The monomer–dimer gas on a three-dimensional net with coordination 5

The infinite net has sites A, B, C and D in each cell (r₁,r₂,r₃). The bonds are A–B, A–C(1,0,0), A–D, A–D(0,0,−1), A–D(0,1,−1), B–C, B–C(0,1,0), B–C(0,0,−1), B–D(−1,1,0), C–D and their translates, where a bare letter means cell 0. Dimers cover bonds, no two sharing a site, with activity z = 1. Bound the pressure p = lim (ln Z)/N per site.

Bounds are rounded outwards (lower ones down, upper ones up). Gaps and percentages come from the printed numbers.

By Heilmann–Lieb the matching polynomial's roots are real, with squares x ≤ 4(5 − 1) = 16. So p is the mean of g(x) = ½ ln(1 + x), whose derivatives alternate in sign. By Godsil, ⟨xᵏ⟩ counts closed walks of length 2k on the tree of self-avoiding paths.

From A or D, the paths of 1, 2, … steps number 5, 20, 80, 314, 1238, and the closed walks of 2, 4, … steps 5, 5² + 5×4 = 45, 5³ + 2×5×20 + 5×4² + 80 = 485, then 5719 and 71205.
From B or C, the paths of 1, 2, … steps number 5, 20, 80, 314, 1238, and the closed walks of 2, 4, … steps 5, 5² + 5×4 = 45, 5³ + 2×5×20 + 5×4² + 80 = 485, then 5719 and 71205.
With three rings of 4 bonds per cell, the mean first departs from that on the tree of all non-reversing paths at k = 4: 5725 − 8×3/4 = 5719.

For k = 0, 1, …, the moments mₖ = ⟨xᵏ⟩ begin 1, 5, 45, 485, 5719, 71205, 919566, 12192423. The means of (16 − x)xᵏ begin 11, 35, 235, 2041, 20299, 219714.

A Gauss, Radau or Lobatto rule replaces the spectrum by a few weighted nodes with the same moments up to order K, fixing none, one or both ends of x's range as nodes. The others are the roots of a polynomial that is orthogonal under the weight which vanishes at those ends. The rule integrates a Hermite interpolant of g, whose remainder has one sign, so rules with a node at 0 give lower bounds and the others upper bounds.
K = 1: Lobatto gives (11/16) g(0) + (5/16) g(16), so p ≥ 0.442.
   Gauss gives g(5), so p ≤ 0.896.
K = 2: Radau gives (4/9) g(0) + (5/9) g(9), so p ≥ 0.639.
   Radau gives (121/141) g(35/11) + (20/141) g(16) ≈ 0.614 + 0.201, so p ≤ 0.815.
K = 3: Lobatto gives (17/47) g(0) + (343/611) g(47/7) + (1/13) g(16) ≈ 0 + 0.573 + 0.109, so p ≥ 0.682.
   Gauss, from the roots of x² − 13x + 20, gives 0.6590 g((13 − √89)/2) + 0.3410 g((13 + √89)/2) ≈ 0.337 + 0.427, so p ≤ 0.764.
K = 4: Radau, from the roots of 40x² − 677x + 2213, gives (628/2213) g(0) + 0.48956 g(4.4265) + 0.22666 g(12.498) ≈ 0 + 0.41400 + 0.29495, so p ≥ 0.708.
   Radau, from the roots of 680x² − 7113x + 8105, gives 0.5693 g(1.301) + 0.3848 g(9.159) + 0.04592 g(16) ≈ 0.2372 + 0.4461 + 0.0651, so p ≤ 0.749.
K = 5: Lobatto, from the roots of 8105x² − 115415x + 302292, gives 0.2461 g(0) + 0.44806 g(3.4598) + 0.2765 g(10.78) + 0.02930 g(16) ≈ 0 + 0.3349 + 0.3410 + 0.0415, so p ≥ 0.717.
   Gauss, from the roots of 1570x³ − 32790x² + 167691x − 124355, gives 0.4727 g(0.8898) + 0.3684 g(6.691) + 0.1589 g(13.31) ≈ 0.1504 + 0.3758 + 0.2114, so p ≤ 0.738.
K = 6: Radau, from the roots of 248710x³ − 6165010x² + 42992255x − 73398823, gives 0.2076 g(0) + 0.3913 g(2.534) + 0.2845 g(8.418) + 0.1166 g(13.84) ≈ 0 + 0.247 + 0.319 + 0.157, so p ≥ 0.723.
   Radau, from the roots of 1190362x³ − 21561038x² + 92622129x − 54950857, gives 0.4215 g(0.7042) + 0.35376 g(5.508) + 0.20530 g(11.901) + 0.019459 g(16) ≈ 0.112 + 0.331 + 0.263 + 0.028, so p ≤ 0.734.

Gaps are relative to the last row's midpoint, p ≈ 0.728, and some odd K are skipped.
K | p ≥ | p ≤ | gap/p
6 | 0.723 | 0.734 | 1.5%
7 | 0.7253 | 0.7310 | 0.78%
8 | 0.7268 | 0.7299 | 0.43%
10 | 0.72789 | 0.72881 | 0.13%
12 | 0.72819 | 0.72848 | 0.040%
These rules and 12 exact moments took 2 s. The Mayer series begins 5/2 − 45/4 + 485/6 − 5719/8 ≈ −642.8, with growing terms. At K = 8, knowing only x ≤ 32 gives p ≤ 0.7306, and having no ceiling p ≤ 0.7310, which multiply the gap by 1.2 and 1.4.

The covered share of the sites is ρ = ⟨zx/(1 + zx)⟩. Its derivatives in x alternate too, and the rules without the top node are Padé approximants. These are the first few.
ρ ≤ 5z/(1 + 5z) ≤ 0.8334
ρ ≥ 5z/(1 + 9z) = 0.5000
ρ ≤ (5z + 20z²)/(1 + 13z + 20z²) ≤ 0.7353
ρ ≥ (200z + 1585z²)/(40 + 677z + 2213z²) ≥ 0.6092
ρ ≤ (7850z + 93300z² + 124355z³)/(1570 + 32790z + 167691z² + 124355z³) ≤ 0.6909
K = 12 gives 0.6613 ≤ ρ ≤ 0.6633. The Bethe approximation, which ignores rings, gives p ≈ 0.72784, and that lies 0.048% of p below the lower bound. As z → ∞, the upper rule for ½⟨ln x⟩ puts the entropy of close-packed dimers at most 0.4436 per site, where the Brègman–Kahn–Lovász bound ln(5!)/10 is 0.4788.